Anticommuting sets for the Majorana–Hubbard model on a sawtooth ring of four triangles

The γᵢ are Hermitian, with γᵢγⱼ + γⱼγᵢ = 2δᵢⱼ, and act on 16 states, of both fermion parities. A string is a Hermitian product such as iγ₁γ₂, and squares to 1. Enclose the lowest eigenvalue E₀ of
  (a) H = 2iγ₁γ₂ + 2iγ₁γ₃ + 2iγ₁γ₇ − iγ₁γ₈ − iγ₂γ₃ + 2iγ₃γ₄ + 2iγ₃γ₅ − iγ₄γ₅ + 2iγ₅γ₆ + 2iγ₅γ₇ − iγ₆γ₇ + 2iγ₇γ₈ − 2γ₁γ₃γ₅γ₇
  (b) H = 3iγ₁γ₂ + 2iγ₁γ₃ + 2iγ₁γ₇ + iγ₁γ₈ + iγ₂γ₃ + 3iγ₃γ₄ + 2iγ₃γ₅ + iγ₄γ₅ + 3iγ₅γ₆ + 2iγ₅γ₇ + iγ₆γ₇ + 3iγ₇γ₈ + γ₁γ₃γ₅γ₇

Bounds are rounded outwards (lower ones down, upper ones up). Percentages come from the rounded numbers as printed.

(a) Giving each term its own lowest eigenvalue, E₀ ≥ −22. These terms anticommute:
  iγ₁γ₂ with iγ₁γ₃, iγ₁γ₇, iγ₁γ₈, iγ₂γ₃, γ₁γ₃γ₅γ₇
  iγ₁γ₃ with iγ₁γ₇, iγ₁γ₈, iγ₂γ₃, iγ₃γ₄, iγ₃γ₅
  iγ₁γ₇ with iγ₁γ₈, iγ₅γ₇, iγ₆γ₇, iγ₇γ₈
  iγ₁γ₈ with iγ₇γ₈, γ₁γ₃γ₅γ₇
  iγ₂γ₃ with iγ₃γ₄, iγ₃γ₅, γ₁γ₃γ₅γ₇
  iγ₃γ₄ with iγ₃γ₅, iγ₄γ₅, γ₁γ₃γ₅γ₇
  iγ₃γ₅ with iγ₄γ₅, iγ₅γ₆, iγ₅γ₇
  iγ₄γ₅ with iγ₅γ₆, iγ₅γ₇, γ₁γ₃γ₅γ₇
  iγ₅γ₆ with iγ₅γ₇, iγ₆γ₇, γ₁γ₃γ₅γ₇
  iγ₅γ₇ with iγ₆γ₇, iγ₇γ₈
  iγ₆γ₇ with iγ₇γ₈, γ₁γ₃γ₅γ₇
  iγ₇γ₈ with γ₁γ₃γ₅γ₇
A sum Σ aP of mutually anticommuting strings squares to Σ a², so it is at least −√(Σ a²). Splitting the terms into such groups,
  2iγ₁γ₂ + 2iγ₁γ₃ + 2iγ₁γ₇ − iγ₁γ₈ ≥ −√(4 + 4 + 4 + 1) = −√13
  −iγ₂γ₃ + 2iγ₃γ₄ ≥ −√(1 + 4) = −√5
  2iγ₃γ₅ − iγ₄γ₅ + 2iγ₅γ₆ + 2iγ₅γ₇ ≥ −√(4 + 1 + 4 + 4) = −√13
  −2γ₁γ₃γ₅γ₇ − iγ₆γ₇ + 2iγ₇γ₈ ≥ −√(4 + 1 + 4) = −3
and E₀ ≥ −3 − √5 − 2√13 ≥ −12.4472.

Putting a = ⟨P⟩ gives Σ⟨P⟩² ≤ 1 on any such set. These inequalities can be added with weights, even where the sets overlap. The weighted sets
  3 × {iγ₁γ₃, iγ₂γ₃, iγ₃γ₄, iγ₃γ₅}
  3 × {iγ₃γ₅, iγ₄γ₅, iγ₅γ₆, iγ₅γ₇}
  1 × {iγ₁γ₂, iγ₂γ₃, γ₁γ₃γ₅γ₇}
  1 × {iγ₃γ₄, iγ₄γ₅, γ₁γ₃γ₅γ₇}
  1 × {iγ₅γ₆, iγ₆γ₇, γ₁γ₃γ₅γ₇}
  3 × {iγ₁γ₂, iγ₁γ₃, iγ₁γ₇, iγ₁γ₈}
  3 × {iγ₁γ₇, iγ₅γ₇, iγ₆γ₇, iγ₇γ₈}
  1 × {iγ₁γ₈, iγ₇γ₈, γ₁γ₃γ₅γ₇}
add up to 4⟨iγ₁γ₂⟩² + 6⟨iγ₁γ₃⟩² + 6⟨iγ₁γ₇⟩² + 4⟨iγ₁γ₈⟩² + 4⟨iγ₂γ₃⟩² + 4⟨iγ₃γ₄⟩² + 6⟨iγ₃γ₅⟩² + 4⟨iγ₄γ₅⟩² + 4⟨iγ₅γ₆⟩² + 6⟨iγ₅γ₇⟩² + 4⟨iγ₆γ₇⟩² + 4⟨iγ₇γ₈⟩² + 4⟨γ₁γ₃γ₅γ₇⟩² ≤ 16. By Cauchy–Schwarz, with each squared coupling divided by its coefficient in that sum,
  ⟨H⟩² ≤ 16·(4/4 + 4/6 + 4/6 + 1/4 + 1/4 + 4/4 + 4/6 + 1/4 + 4/4 + 4/6 + 1/4 + 4/4 + 4/4) = 416/3,
so E₀ ≥ −4√78/3 ≥ −11.7757.

For an upper bound, start from the state with iγ₁γ₂ = iγ₃γ₄ = iγ₅γ₆ = iγ₇γ₈ = −1. With c = cos θ and s = sin θ, U = exp(iθG/2) has U†PU = cP + i·sPG if P anticommutes with G. Apply U in turn for
  G = iγ₄γ₅, c₁ = 15/17, s₁ = 8/17
  G = iγ₅γ₈, c₂ = 12/13, s₂ = 5/13
  G = iγ₂γ₈, c₃ = 24/25, s₃ = −7/25
  G = iγ₁γ₈, c₄ = 24/25, s₄ = 7/25
Only products of the fixed strings have nonzero means in the starting state, so ⟨iγ₁γ₂⟩ = −c₃c₄ = −576/625, ⟨iγ₁γ₃⟩ = −s₁s₂c₃s₄ = −1344/27625, ⟨iγ₁γ₇⟩ = −c₂c₃s₄ = −2016/8125, ⟨iγ₁γ₈⟩ = −s₃ = 7/25, ⟨iγ₂γ₃⟩ = −s₁s₂s₃ = 56/1105, ⟨iγ₃γ₄⟩ = −c₁ = −15/17, ⟨iγ₃γ₅⟩ = −s₁c₂ = −96/221, ⟨iγ₄γ₅⟩ = ⟨iγ₆γ₇⟩ = 0, ⟨iγ₅γ₆⟩ = −c₁c₂ = −180/221, ⟨iγ₅γ₇⟩ = −s₂ = −5/13, ⟨iγ₇γ₈⟩ = −c₂c₃c₄ = −6912/8125, ⟨γ₁γ₃γ₅γ₇⟩ = −s₁c₃s₄ = −1344/10625. This gives ⟨H⟩ = 2·(−576/625) + 2·(−1344/27625) + 2·(−2016/8125) − 7/25 − 56/1105 + 2·(−15/17) + 2·(−96/221) + 2·(−180/221) + 2·(−5/13) + 2·(−6912/8125) − 2·(−1344/10625) ≤ −9.2475.

Hence −11.7757 ≤ E₀ ≤ −9.2475, a gap of 27% of the trial energy's depth below the spectrum's mean (at 0). Numerically (uncertified) E₀ ≈ −10.0000, so the lower bound has 70% of the slack. In the numerical ground state the sets have Σ⟨P⟩² ≈ 0.93, 0.93, 0.75, 0.75, 0.75, 0.93, 0.93, 0.75. Equality in the bound would need, among other things, ⟨γ₁γ₃γ₅γ₇⟩ ≈ 0.68, ⟨iγ₁γ₃⟩ ≈ −0.45 and ⟨iγ₁γ₇⟩ ≈ −0.45, where that state has −0.04, −0.30 and −0.30.

(b) Term by term, E₀ ≥ −25. Grouping the terms,
  3iγ₁γ₂ + 2iγ₁γ₃ + 2iγ₁γ₇ + iγ₁γ₈ ≥ −√(9 + 4 + 4 + 1) = −3√2
  iγ₂γ₃ + 3iγ₃γ₄ ≥ −√(1 + 9) = −√10
  2iγ₃γ₅ + iγ₄γ₅ + 3iγ₅γ₆ + 2iγ₅γ₇ ≥ −√(4 + 1 + 9 + 4) = −3√2
  γ₁γ₃γ₅γ₇ + iγ₆γ₇ + 3iγ₇γ₈ ≥ −√(1 + 1 + 9) = −√11
and E₀ ≥ −6√2 − √10 − √11 ≥ −14.9642.

The weighted sets
  5 × {iγ₁γ₃, iγ₂γ₃, iγ₃γ₄, iγ₃γ₅}
  5 × {iγ₃γ₅, iγ₄γ₅, iγ₅γ₆, iγ₅γ₇}
  1 × {iγ₁γ₂, iγ₂γ₃, γ₁γ₃γ₅γ₇}
  1 × {iγ₃γ₄, iγ₄γ₅, γ₁γ₃γ₅γ₇}
  1 × {iγ₅γ₆, iγ₆γ₇, γ₁γ₃γ₅γ₇}
  5 × {iγ₁γ₂, iγ₁γ₃, iγ₁γ₇, iγ₁γ₈}
  5 × {iγ₁γ₇, iγ₅γ₇, iγ₆γ₇, iγ₇γ₈}
  1 × {iγ₁γ₈, iγ₇γ₈, γ₁γ₃γ₅γ₇}
add up to 6⟨iγ₁γ₂⟩² + 10⟨iγ₁γ₃⟩² + 10⟨iγ₁γ₇⟩² + 6⟨iγ₁γ₈⟩² + 6⟨iγ₂γ₃⟩² + 6⟨iγ₃γ₄⟩² + 10⟨iγ₃γ₅⟩² + 6⟨iγ₄γ₅⟩² + 6⟨iγ₅γ₆⟩² + 10⟨iγ₅γ₇⟩² + 6⟨iγ₆γ₇⟩² + 6⟨iγ₇γ₈⟩² + 4⟨γ₁γ₃γ₅γ₇⟩² ≤ 24. By Cauchy–Schwarz,
  ⟨H⟩² ≤ 24·(9/6 + 4/10 + 4/10 + 1/6 + 1/6 + 9/6 + 4/10 + 1/6 + 9/6 + 4/10 + 1/6 + 9/6 + 1/4) = 1022/5,
so E₀ ≥ −14.2969.

For an upper bound, start from the state with iγ₁γ₂ = iγ₃γ₄ = iγ₅γ₆ = iγ₇γ₈ = −1. Apply U in turn for
  G = iγ₆γ₇, c₁ = 24/25, s₁ = 7/25
  G = iγ₁γ₄, c₂ = 12/13, s₂ = 5/13
  G = iγ₃γ₆, c₃ = 24/25, s₃ = 7/25
  G = iγ₁γ₈, c₄ = 12/13, s₄ = 5/13
Then ⟨iγ₁γ₂⟩ = −c₂c₄ = −144/169, ⟨iγ₁γ₃⟩ = −s₂c₃c₄ − s₁s₃s₄ = −7837/21125, ⟨iγ₁γ₇⟩ = −c₁s₄ = −24/65, ⟨iγ₁γ₈⟩ = ⟨iγ₂γ₃⟩ = ⟨iγ₄γ₅⟩ = ⟨iγ₆γ₇⟩ = 0, ⟨iγ₃γ₄⟩ = −c₂c₃ = −288/325, ⟨iγ₃γ₅⟩ = −c₁s₃ = −168/625, ⟨iγ₅γ₆⟩ = −c₁c₃ = −576/625, ⟨iγ₅γ₇⟩ = −s₁ = −7/25, ⟨iγ₇γ₈⟩ = −c₁c₄ = −288/325, ⟨γ₁γ₃γ₅γ₇⟩ = −s₁s₂c₃c₄ − s₃s₄ = −4291/21125. This gives ⟨H⟩ = 3·(−144/169) + 2·(−7837/21125) + 2·(−24/65) + 3·(−288/325) + 2·(−168/625) + 3·(−576/625) + 2·(−7/25) + 3·(−288/325) − 4291/21125 ≤ −13.4190.

Hence −14.2969 ≤ E₀ ≤ −13.4190, a gap of 6.5% of the trial energy's depth below the spectrum's mean (at 0). Numerically E₀ ≈ −13.8544, so the lower bound has 50% of the slack. In the ground state the sets have Σ⟨P⟩² ≈ 0.98, 0.98, 0.82, 0.82, 0.82, 0.98, 0.98, 0.82. Equality in the bound would need, among other things, ⟨γ₁γ₃γ₅γ₇⟩ ≈ −0.42, ⟨iγ₁γ₈⟩ ≈ −0.28 and ⟨iγ₂γ₃⟩ ≈ −0.28, where that state has −0.27, −0.18 and −0.18.